Hydrogen at the focus of a hard spheroid

Let r₁ and r₂ be the distances from z = −1 and z = 1 on the axis. An electron is kept to r₁ + r₂ < 6, with ψ = 0 on the boundary and H = −½∇² − 1/r₂, in atomic units. Enclose E, the lowest level with L_z = 2, in the 3D continuum.

Bounds are rounded outwards (lower ones down, upper ones up), as are the least and greatest ratios before they are added. Gaps come from the printed numbers.

Removing the wall gives E ≥ −1/18. The ball of radius 2 about the nucleus fits inside, so a local-energy bound in it gives E ≤ 3.328. The ball of radius 4 contains the cavity, so a local-energy bound in it gives E ≥ 0.62135.

With ξ, η = (r₁ ± r₂)/2 and ψ = (x + iy)² f(ξ)g(η), 2r₁r₂(H − ε)ψ/ψ = α(ξ) + β(η), where
  αf = (1 − ξ²)f″ − 6ξf′ − (2εξ² + 2ξ)f,
  βg = (η² − 1)g″ + 6ηg′ + (2εη² − 2η)g.
For positive f and g that vanish at the wall, min α + min β ≥ 0 proves E ≥ ε, and max α + max β ≤ 0 proves E ≤ ε, since (H − ε)ψ/ψ then has one sign (Barta). Put ξ = 1 + 2t in f and η = 1 − 2t in g, with derivatives in t from now on. When a quotient's numerator and denominator are expanded in t^j(1 − t)^(n − j), it is a weighted mean of the ratios of their coefficients.

At ε = 1.3:
  αf = −(t + t²)f″ − (3 + 6t)f′ − (4.6 + 14.4t + 10.4t²)f, and a finite α needs f″(1) = −(9/2)f′(1),
  f = (1 − t)(18 − 19t + 5t²) = 18 − 37t + 24t² − 5t³,
  α = (28.2 − 30.8t − 56.6t² + 125.6t³ − 52t⁴)/(18 − 19t + 5t²),
  with ratios 28.2/18 ≈ 1.567, 82/53 ≈ 1.547, 20.2/56 ≈ 0.361, 32.8/25 ≈ 1.312, 14.4/4 ≈ 3.600.
  βg = −(t − t²)g″ − (3 − 6t)g′ + (0.6 − 6.4t + 10.4t²)g,
  g = 4 − t − t²,
  β = (5.4 − 24.2t + 33.4t² − 4t³ − 10.4t⁴)/(4 − t − t²),
  with ratios 5.4/4 ≈ 1.350, −2.6/15 ≈ −0.173, −6.8/20 ≈ −0.340, 11.8/11 ≈ 1.073, 0.2/2 ≈ 0.100.
Since 0.36 − 0.34 > 0, E ≥ 1.3.

At ε = 1.7:
  αf = −(t + t²)f″ − (3 + 6t)f′ − (5.4 + 17.6t + 13.6t²)f,
  f = (1 − t)(14 − 7t − 7t² + 4t³) = 14 − 21t + 11t³ − 4t⁴,
  α = (−12.6 − 19.6t − 5.4t² + 52.8t³ + 24.8t⁴ − 54.4t⁵)/(14 − 7t − 7t² + 4t³),
  with ratios −12.6/14 ≈ −0.900, −82.6/63 ≈ −1.311, −209.8/105 ≈ −1.998, −207/81 ≈ −2.556, −27.2/29 ≈ −0.938, −14.4/4 ≈ −3.600.
  βg = −(t − t²)g″ − (3 − 6t)g′ + (1.4 − 9.6t + 13.6t²)g,
  g = 4 + t − 4t² + t³,
  β = (2.6 + t − 31.8t² + 77.4t³ − 64t⁴ + 13.6t⁵)/(4 + t − 4t² + t³),
  with ratios 2.6/4 ≈ 0.650, 14/21 ≈ 0.667, −1.8/40 ≈ −0.045, 14/35 ≈ 0.400, 12.4/14 ≈ 0.886, −1.2/2 ≈ −0.600.
Since −0.90 + 0.89 < 0, E ≤ 1.7.

Polynomials fitted to flatten α and β do better, and are checked exactly. Numerical solutions guide the fits and each ε. The ranges are taken at ε ≈ E, and gaps are relative to the rise 1.57 above the free level. Degree 3 gave no enclosure.
degree | range of α | range of β | lower | upper | relative gap | seconds
2 | 16 | 0.75 | 1.2 | 3.7 | 1.6 | 0.2
4 | 0.68 | 0.024 | 1.46 | 1.58 | 0.076 | 0.2
6 | 0.012 | 3.7e-4 | 1.5142 | 1.5160 | 0.0011 | 0.1
8 | 1.2e-4 | 3.4e-6 | 1.515091 | 1.515109 | 1.1e-5 | 0.1
11 | 1.7e-8 | 3.9e-10 | 1.5150997928 | 1.5150997953 | 1.6e-9 | 0.2
α and β approach the separation constants −0.3360 and 0.3360 (uncertified).

Varying the wall's ξ:
wall's ξ | lower | upper
2.4 | 2.764302 | 2.764303
3 | 1.515099 | 1.515100
3.8 | 0.796448 | 0.796449
4.6 | 0.460323 | 0.460324